Exact dimer ground states of a spin-(½, ½, 3/2, 3/2) chain with two dimers per cell

Each cell n ∈ ℤ has spins aₙ, bₙ, cₙ and dₙ of lengths ½, ½, 3/2 and 3/2 (ħ = 1), in that order. With Tₙ = aₙ + bₙ and Uₙ = cₙ + dₙ,

H = D + λV, D = Σₙ [0.5 Tₙ² + Uₙ²], V = Σₙ [dₙ·Tₙ₊₁ + cₙ·Tₙ + 2 bₙ·Uₙ].

Singlets on these dimers have energy 0. Bracket the range −λ₋ ≤ λ ≤ λ₊ in which no state is lower.

Bounds are rounded outwards (lower ones down, upper ones up), but values after ≈ are rounded to the nearest. Percentages come from the printed bounds.

If C is a spin, or a sum of spins, outside a dimer of total spin T, and has length at most ℓ, then −r T²/2 ≤ C·T ≤ ℓ T²/2, with r = 1 for ℓ = ½ and ℓ + 1 otherwise, the triplet being the worst case. H ≥ 0 as long as each dimer's term in D pays for its terms in λV.

For λ > 0, the terms of V, grouped by dimer, obey (dₙ₋₁ + cₙ)·Tₙ ≥ −4 Tₙ²/2 and 2 bₙ·Uₙ ≥ −2 Uₙ²/2, so λ₊ ≥ 1/4. H is also the sum of the translates of

0.5 T₂² + U₂² + λ[d₁·T₂ + c₂·T₂ + 2 b₂·U₂],

which on d₁…d₂ first turns negative at |λ| = 0.3398 for total spin ½, 0.4959 for 3/2, 0.8774 for 5/2 and 1.6019 for 7/2 (and no sooner for any other), so λ₊ ≥ 0.339.

Any state with ⟨λV⟩ < 0 wins once |λ| > ⟨D⟩/|⟨V⟩|. Trial states that gained little or nothing are left out. As a product state that repeats every two cells, couple b₁ + d₁ (spin 2) with c₁ to total spin ½, pointing up, so that ⟨b₁·c₁⟩ = −9/8, ⟨c₁·d₁⟩ = −27/8, ⟨bᶻ₁⟩ = 1/4, ⟨dᶻ₁⟩ = 3/4 and ⟨cᶻ₁⟩ = −1/2; likewise b₂ + d₂ with c₂, pointing down; point a₁ up and a₂ down. Per cell this has ⟨D⟩ = 13/8 and ⟨V⟩ = −43/16, so λ₊ ≤ 26/43 ≈ 0.6047. The best state of a finite run, with singlets elsewhere, gives λ₊ ≤ 0.5856 on c₁…d₂ (total spin 1) and 0.5448 on a₁…d₂ (0). Matrix-product states of bond dimension χ give λ₊ ≤ 2.0672/4.1740 ≤ 0.4953 (χ = 4), 1.7766/3.8158 ≤ 0.4656 (χ = 8) and 1.7073/3.6785 ≤ 0.4642 (χ = 16). Sharing each term among its copies in a cluster, equally or optimally, gives these lower bounds on λ₊:

best cluster tried of each length | equal shares | optimized | short of 0.4642 by | time
d₁…d₂ | 0.339 | 0.339 | 27% | 0.04 s
c₁…d₂ | 0.418 | 0.438 | 5.6% | 0.08 s
b₁…d₂ | 0.444 | 0.444 | 4.4% | 0.2 s
a₁…d₂ | 0.397 | 0.444 | 4.4% | 1 s
b₁…b₃ | 0.377 | 0.450 | 3.1% | 5 s

So 0.45 ≤ λ₊ ≤ 0.4642. The lower bound comes from the row b₁…b₃, and the upper from the state with χ = 16, by separate certificates that are not printed.

For λ < 0, the terms of −V, grouped by dimer, obey −(dₙ₋₁ + cₙ)·Tₙ ≥ −3 Tₙ²/2 and −2 bₙ·Uₙ ≥ −Uₙ²/2, so λ₋ ≥ 1/3. H is also the sum of the translates of

0.25 T₁² + 0.25 T₂² + U₁² + λ[d₁·T₂ + c₁·T₁ + 2 b₁·U₁],

which on a₁…b₂ first turns negative at |λ| = 0.6205 for total spin 0, 0.6198 for 1, 0.7890 for 2 and 1.1153 for 3 (and no sooner for any other), so λ₋ ≥ 0.619.

As a product state that repeats every two cells, couple a₁ + c₁ (spin 2) with d₁ to total spin ½, pointing up, so that ⟨a₁·d₁⟩ = −9/8, ⟨c₁·d₁⟩ = −27/8, ⟨aᶻ₁⟩ = 1/4, ⟨cᶻ₁⟩ = 3/4 and ⟨dᶻ₁⟩ = −1/2; likewise a₂ + c₂ with d₂, pointing down; point b₁ up and b₂ down. Per cell this has ⟨D⟩ = 13/8 and ⟨V⟩ = 7/4, so λ₋ ≤ 13/14 ≈ 0.9286. Finite runs give λ₋ ≤ 0.7756 on c₁…d₂ (total spin 1) and 0.7367 on a₁…d₂ (1). Matrix-product states give λ₋ ≤ 1.6762/2.4311 ≤ 0.6895 (χ = 4), 1.4568/2.2120 ≤ 0.6586 (χ = 8), 1.3590/2.0831 ≤ 0.6524 (χ = 16) and 1.3670/2.0993 ≤ 0.6512 (χ = 32). The shares printed above for a₁…b₂ are rounded, so its optimized bound below is higher. Clusters give these lower bounds on λ₋:

best cluster tried of each length | equal shares | optimized | short of 0.6512 by | time
d₁…d₂ | 0.515 | 0.515 | 21% | 0.04 s
a₁…b₂ | 0.619 | 0.621 | 4.6% | 0.04 s
a₁…c₂ | 0.419 | 0.628 | 3.6% | 0.07 s
a₁…d₂ | 0.488 | 0.630 | 3.3% | 0.9 s
a₁…a₃ | 0.488 | 0.630 | 3.3% | 5 s

So 0.63 ≤ λ₋ ≤ 0.6512. The lower bound comes from the row a₁…d₂, and the upper from the state with χ = 32, by separate certificates that are not printed.